Which excitation classes a density-matrix bound needs: H₂AlPH₂, (8e, 8o)

The model geometry is Cs, with these bond lengths in Å: Al–P 2.33; Al–H1, Al–H2 1.59; P–H3, P–H4 1.42. Angles: H1–Al–P 119°, H3–P–Al 96°. Dihedrals: H1–Al–P–H3 45°, H2–Al–P–H3 −141°. H is the Coulomb Hamiltonian of 8 electrons in the 8 natural orbitals of a ¹A′ CASSCF/def2-SVP solution, with 12 inner orbitals (9 a′, 3 a″) kept full. This finite model is defined by its integrals in double precision, and its lower bounds say nothing about the continuum.

Orbitals (Cs labels; main atomic weights; outer means beyond the valence shells):
1 (a′): σ(Al–P); P 3p 49%, Al 3s 19%, H3/H4 1s 13%
2 (a′): σ(Al–H); H1/H2 1s 49%, Al 3s 24%
3 (a″): σ(Al–H); H1/H2 1s 61%, Al 3p 37%
4 (a′): on P; P 3p 71%, P 3s 15%
5 (a′): σ*(Al–P, Al–H); Al 3s 39%, H1/H2 1s 23%, non-valence 13%
6 (a′): σ*(Al–P, Al–H); Al 3p 28%, H1/H2 1s 20%, P 3p 9%, non-valence 26%
7 (a″): σ*(Al–H); Al 3p 54%, H1/H2 1s 37%
8 (a′): outer

The determinant Φ with occupations |22220000⟩ lies at −584.7895 hartree. E is H's lowest singlet eigenvalue, in millihartree (mEh) from there, and −E will be called the correlation energy. If operators are sorted by whether each index is filled or empty in Φ, which classes tighten the lower bound?

Energy bounds are rounded outwards (lower ones down, upper ones up). The gaps and percentages that follow come from the printed numbers.

⟨H⟩ is linear in the one- and two-electron density matrices (the moments), so its minimum under conditions that every state obeys is a lower bound, here certified in interval arithmetic. The minimizing moments are called the optimum. With annihilators a, occupations n = a†a and their total N, ⟨B†B⟩ ≥ 0 for any linear combination B of monomials aa (D), a†a† (Q) or a†a (G). For aaa (T1) or a†aa (T2), the three-electron terms cancel in ⟨B†B + BB†⟩ ≥ 0. The moments are spin-invariant, and obey the sum rules ⟨X(N − 8)⟩ = ⟨XS_z⟩ = 0 for X = 1 or a†a.

Full CI (924 ¹A′ functions) gives a state Ψ with the leading weights |22220000⟩ 0.957, |21121010⟩ 0.0049, |22201100⟩ 0.0038, |22202000⟩ 0.0036, |21120110⟩ 0.0033, |22200002⟩ 0.0030 and occupations 1.989, 1.981, 1.975, 1.968, 0.033, 0.022, 0.016, 0.015. Ψ proves E ≤ −53.3254 and is numerically exact, so a lower bound's gap to that is its own slack. DQG gives E ≥ −55.70 in 0.9 s, a gap of 2.3746 mEh, or 4.5% of the correlation energy.

Write o for an annihilator on the filled orbitals 1, 2, 3 and 4, and v for one on the empty 5, 6, 7 and 8. The column Φ has ⟨B†B⟩, or ⟨B†B + BB†⟩, in Φ for a monomial B on distinct spin orbitals. Moments are uncertified. Barring one class of monomials from the B of DQG gives:
class | monomials | Φ | E ≥ without it | factor on the gap
oo (D) | C(8,2) = 28 | 1 | −57.67 | ×1.83
ov (D) | 8×8 = 64 | 0 | −56.27 | ×1.24
vv (D) | C(8,2) = 28 | 0 | −57.81 | ×1.89
o†o† (Q) | C(8,2) = 28 | 0 | −57.82 | ×1.89
o†v† (Q) | 8×8 = 64 | 0 | −56.10 | ×1.17
v†v† (Q) | C(8,2) = 28 | 1 | −57.70 | ×1.84
o†o (G) | 8×8 = 64 | 0 | −79.0 | ×10.8
o†v (G) | 8×8 = 64 | 0 | −113.6 | ×25.4
v†o (G) | 8×8 = 64 | 1 | −112.0 | ×24.7
v†v (G) | 8×8 = 64 | 0 | −79.1 | ×10.9

Without vv, the optimum violates D, for example on orbitals 1 [σ(Al–P)], 7 [σ*(Al–H)] and 8 [outer]. Take B₁ = a₁↓a₁↑, B₂ = a₈↓a₈↑ and B₃ = a₇↓a₇↑.
rounded mean of | Ψ | optimum
B₁†B₁ = n₁↑n₁↓ | 0.9914 | 0.9905
B₂†B₂ = n₈↑n₈↓ | 0.0047 | 0.0041
B₃†B₃ = n₇↑n₇↓ | 0.0032 | 0.0040
B₁†B₂ = a†₁↑a†₁↓a₈↓a₈↑ | −0.0291 | −0.0494
B₁†B₃ = a†₁↑a†₁↓a₇↓a₇↑ | −0.0052 | −0.0355
B₂†B₃ = a†₈↑a†₈↓a₇↓a₇↑ | 0.0002 | −0.0051
For B = B₁ + 8B₂ + 7B₃, the last column gives ⟨B†B⟩ = 0.9905 + 64×0.0041 + 49×0.0040 − 16×0.0494 − 14×0.0355 − 112×0.0051 = −0.4097, against 0.9330 in Ψ.

Without o†o†, the optimum violates Q, for example on orbitals 3 [σ(Al–H)], 4 [on P] and 5 [σ*(Al–P, Al–H)]. Take B₁ = a†₅↑a†₅↓, B₂ = a†₄↑a†₄↓ and B₃ = a†₃↑a†₃↓.
rounded mean of | Ψ | optimum
B₁†B₁ = (1−n₅↑)(1−n₅↓) = 1 − n₅↑ − n₅↓ + n₅↑n₅↓ | 0.9745 | 0.9743
B₂†B₂ = (1−n₄↑)(1−n₄↓) = 1 − n₄↑ − n₄↓ + n₄↑n₄↓ | 0.0123 | 0.0098
B₃†B₃ = (1−n₃↑)(1−n₃↓) = 1 − n₃↑ − n₃↓ + n₃↑n₃↓ | 0.0077 | 0.0051
B₁†B₂ = a₅↓a₅↑a†₄↑a†₄↓ = a†₄↑a†₄↓a₅↓a₅↑ | −0.0602 | −0.0678
B₁†B₃ = a₅↓a₅↑a†₃↑a†₃↓ = a†₃↑a†₃↓a₅↓a₅↑ | −0.0436 | −0.0404
B₂†B₃ = a₄↓a₄↑a†₃↑a†₃↓ = a†₃↑a†₃↓a₄↓a₄↑ | 0.0008 | −0.0059
For B = B₁ + 6B₂ + 7B₃, the last column gives ⟨B†B⟩ = 0.9743 + 36×0.0098 + 49×0.0051 − 12×0.0678 − 14×0.0404 − 84×0.0059 = −0.2978, against 0.5290 in Ψ.

Without o†v, the optimum violates G, for example on orbitals 2, 3 [σ(Al–H)], 5 [σ*(Al–P, Al–H)] and 7 [σ*(Al–H)]. Take B₁ = a†₇↓a₃↓, B₂ = a†₅↓a₂↓ and B₃ = a†₃↑a₇↑.
rounded mean of | Ψ | optimum
B₁†B₁ = n₃↓(1−n₇↓) = n₃↓ − n₃↓n₇↓ | 0.984 | 0.980
B₂†B₂ = n₂↓(1−n₅↓) = n₂↓ − n₂↓n₅↓ | 0.978 | 0.973
B₃†B₃ = (1−n₃↑)n₇↑ = n₇↑ − n₃↑n₇↑ | 0.005 | 0.018
B₁†B₂ = a†₃↓a₇↓a†₅↓a₂↓ = −a†₃↓a†₅↓a₇↓a₂↓ | 0.004 | 0.000
B₁†B₃ = a†₃↓a₇↓a†₃↑a₇↑ = a†₃↑a†₃↓a₇↓a₇↑ | −0.046 | −0.123
B₂†B₃ = a†₂↓a₅↓a†₃↑a₇↑ = a†₂↓a†₃↑a₇↑a₅↓ | −0.036 | −0.094
For B = B₁ + B₂ + 7B₃, the last column gives ⟨B†B⟩ = 0.980 + 0.973 + 49×0.018 + 2×0.000 − 14×0.123 − 14×0.094 = −0.203, against 1.067 in Ψ.

Now add one three-index class to DQG. An eigenvalue is the least value of a condition's mean square over B with coefficients of norm 1, here at the DQG optimum (– if above −10⁻⁵).
class | monomials | Φ | eigenvalue | E ≥ | gap closed
ooo (T1) | C(8,3) = 56 | 1 | – | −55.70 | 0%
oov (T1) | C(8,2)×8 = 224 | 0 | −0.0021 | −54.962 | 31%
ovv (T1) | 8×C(8,2) = 224 | 0 | −0.0021 | −54.964 | 31%
vvv (T1) | C(8,3) = 56 | 1 | – | −55.70 | 0%
o†oo (T2) | 8×C(8,2) = 224 | 0 | −0.0015 | −55.68 | 0.8%
o†ov (T2) | 8×8×8 = 512 | 0 | −0.0023 | −54.951 | 32%
o†vv (T2) | 8×C(8,2) = 224 | 1 | – | −55.70 | 0%
v†oo (T2) | 8×C(8,2) = 224 | 1 | – | −55.70 | 0%
v†ov (T2) | 8×8×8 = 512 | 0 | −0.0024 | −54.924 | 33%
v†vv (T2) | 8×C(8,2) = 224 | 0 | −0.0012 | −55.63 | 2.9%

Within v†ov, the DQG optimum violates T2, for example on orbitals 4 [on P], 5, 6 [σ*(Al–P, Al–H)] and 7 [σ*(Al–H)]. Take B₁ = a†₇↓a₅↑a₄↑ and B₂ = a†₇↓a₆↑a₄↑ (braces are anticommutators).
rounded mean of | Ψ | DQG
{B₁†, B₁} = n₄↑n₅↑(1−n₇↓) + (1−n₄↑)(1−n₅↑)n₇↓ = n₇↓ + n₄↑n₅↑ − n₄↑n₇↓ − n₅↑n₇↓ | 0.0065 | 0.0045
{B₂†, B₂} = n₄↑n₆↑(1−n₇↓) + (1−n₄↑)(1−n₆↑)n₇↓ | 0.0044 | 0.0023
{B₁†, B₂} = [n₄↑(1−n₇↓) − (1−n₄↑)n₇↓]a†₅↑a₆↑ = (n₄↑ − n₇↓)a†₅↑a₆↑ | −0.0032 | −0.0039
In the last column the cross term's size exceeds the Cauchy–Schwarz limit √(0.0045×0.0023) = 0.0032. For B = B₁ + B₂, ⟨B†B + BB†⟩ = 0.0045 + 0.0023 − 2×0.0039 = −0.0010, against 0.0045 in Ψ. Alone, this 2×2 block gains next to nothing.

Two classes in the same B also bring their cross terms. The best six of the 21 pairs within T1 or T2:
pair | their separate shares | E ≥ | gap closed
o†vv with v†ov | 0% and 33% | −54.180 | 64%
oov with vvv | 31% and 0% | −54.379 | 56%
o†ov with v†oo | 32% and 0% | −54.406 | 54%
ooo with ovv | 0% and 31% | −54.419 | 54%
o†oo with v†ov | 0.8% and 33% | −54.470 | 52%
o†ov with v†vv | 32% and 2.9% | −54.473 | 52%

Across o†vv and v†ov, the DQG optimum violates T2, for example on orbitals 2, 3 [σ(Al–H)], 5, 6 [σ*(Al–P, Al–H)] and 7 [σ*(Al–H)]. Take B₁ = a†₃↓a₇↑a₆↑, B₂ = a†₇↓a₆↑a₃↑, B₃ = a†₅↓a₇↑a₃↑ and B₄ = a†₇↓a₇↑a₂↑.
rounded mean of | Ψ | DQG
{B₁†, B₁} = (1−n₃↓)n₆↑n₇↑ + n₃↓(1−n₆↑)(1−n₇↑) = n₃↓ − n₃↓n₆↑ − n₃↓n₇↑ + n₆↑n₇↑ | 0.97630 | 0.98095
{B₂†, B₂} = n₃↑n₆↑(1−n₇↓) + (1−n₃↑)(1−n₆↑)n₇↓ | 0.01026 | 0.00858
{B₃†, B₃} = n₃↑(1−n₅↓)n₇↑ + (1−n₃↑)n₅↓(1−n₇↑) | 0.00527 | 0.00468
{B₄†, B₄} = n₂↑n₇↑(1−n₇↓) + (1−n₂↑)(1−n₇↑)n₇↓ | 0.00493 | 0.00381
{B₁†, B₂} = [n₆↑ + (1−n₆↑)]a†₇↑a†₇↓a₃↓a₃↑ = a†₇↑a†₇↓a₃↓a₃↑ | −0.04598 | −0.05123
{B₁†, B₃} = [n₇↑ + (1−n₇↑)]a†₅↓a†₆↑a₃↓a₃↑ = a†₅↓a†₆↑a₃↓a₃↑ | −0.03604 | −0.04215
{B₁†, B₄} = −[n₇↑ + (1−n₇↑)]a†₆↑a†₇↓a₃↓a₂↑ = −a†₆↑a†₇↓a₃↓a₂↑ | −0.02911 | −0.02198
{B₂†, B₃} = [n₃↑ + (1−n₃↑)]a†₅↓a†₆↑a₇↓a₇↑ = a†₅↓a†₆↑a₇↓a₇↑ | 0.00238 | 0.00189
{B₂†, B₄} = [(1−n₇↓) + n₇↓]a†₃↑a†₆↑a₇↑a₂↑ = a†₃↑a†₆↑a₇↑a₂↑ | 0.00313 | 0.00287
{B₃†, B₄} = −[n₇↑ + (1−n₇↑)]a†₃↑a†₇↓a₅↓a₂↑ = −a†₃↑a†₇↓a₅↓a₂↑ | 0.00380 | 0.00411
For B = B₁ + 6B₂ + 18B₃ − 18B₄, the last column gives ⟨B†B + BB†⟩ = 0.98095 + 36×0.00858 + 324×0.00468 + 324×0.00381 − 12×0.05123 − 36×0.04215 + 36×0.02198 + 216×0.00189 − 216×0.00287 − 648×0.00411 = −0.17525, against 1.22482 in Ψ. Alone, this 4×4 block gains next to nothing.

Across oov and vvv, the DQG optimum violates T1, for example on orbitals 2, 3 [σ(Al–H)], 4 [on P], 6 [σ*(Al–P, Al–H)] and 7 [σ*(Al–H)]. Take B₁ = a₇↑a₆↓a₆↑, B₂ = a₇↑a₂↓a₂↑, B₃ = a₇↑a₃↓a₃↑ and B₄ = a₆↑a₄↑a₃↓, with {B₂†, B₄} = 0.
rounded mean of | Ψ | DQG
{B₁†, B₁} = n₆↑n₆↓n₇↑ + (1−n₆↑)(1−n₆↓)(1−n₇↑) = 1 − n₆↑ − n₆↓ − n₇↑ + n₆↑n₆↓ + n₆↑n₇↑ + n₆↓n₇↑ | 0.97542 | 0.98165
{B₂†, B₂} = n₂↑n₂↓n₇↑ + (1−n₂↑)(1−n₂↓)(1−n₇↑) | 0.00552 | 0.00641
{B₃†, B₃} = n₃↑n₃↓n₇↑ + (1−n₃↑)(1−n₃↓)(1−n₇↑) | 0.00651 | 0.00581
{B₄†, B₄} = n₃↓n₄↑n₆↑ + (1−n₃↓)(1−n₄↑)(1−n₆↑) | 0.00334 | 0.00183
{B₁†, B₂} = [n₇↑ + (1−n₇↑)]a†₆↑a†₆↓a₂↓a₂↑ = a†₆↑a†₆↓a₂↓a₂↑ | −0.02595 | −0.05079
{B₁†, B₃} = [n₇↑ + (1−n₇↑)]a†₆↑a†₆↓a₃↓a₃↑ = a†₆↑a†₆↓a₃↓a₃↑ | −0.02997 | −0.01996
{B₁†, B₄} = [n₆↑ + (1−n₆↑)]a†₆↓a†₇↑a₄↑a₃↓ = a†₆↓a†₇↑a₄↑a₃↓ | 0.00946 | 0.02457
{B₂†, B₃} = [n₇↑ + (1−n₇↑)]a†₂↑a†₂↓a₃↓a₃↑ = a†₂↑a†₂↓a₃↓a₃↑ | 0.00513 | 0.00515
{B₃†, B₄} = −[n₃↓ + (1−n₃↓)]a†₃↑a†₇↑a₆↑a₄↑ = −a†₃↑a†₇↑a₆↑a₄↑ | −0.00082 | −0.00066
For B = B₁ + 14B₂ − 10B₃ − 12B₄, the last column gives ⟨B†B + BB†⟩ = 0.98165 + 196×0.00641 + 100×0.00581 + 144×0.00183 − 28×0.05079 + 20×0.01996 − 24×0.02457 − 280×0.00515 − 240×0.00066 = −0.13047, against 1.20186 in Ψ. Alone, this 4×4 block gains next to nothing.

From the best pair, classes are added according to the eigenvalue that they expose at the last optimum.
added | eigenvalue | spin-adapted operators | E ≥ | gap over −E | DQG gap closed | seconds
o†vv, v†ov | −0.0038 | 280 | −54.180 | 1.6% | 64% | 1.3
o†oo | −0.00091 | 368 | −53.802 | 0.89% | 80% | 1.7
v†vv | −0.00060 | 456 | −53.681 | 0.67% | 85% | 3.8
o†ov | −0.00035 | 648 | −53.4308 | 0.20% | 96% | 6.5
v†oo | −0.00004 | 736 | −53.3443 | 0.035% | 99.2% | 8.1
ooo, oov, ovv, vvv | not calculated | 960 | −53.3442 | 0.035% | 99.2% | 13

With 29% of the operators, o†vv and v†ov bring 65% of what all of T1 and T2 bring.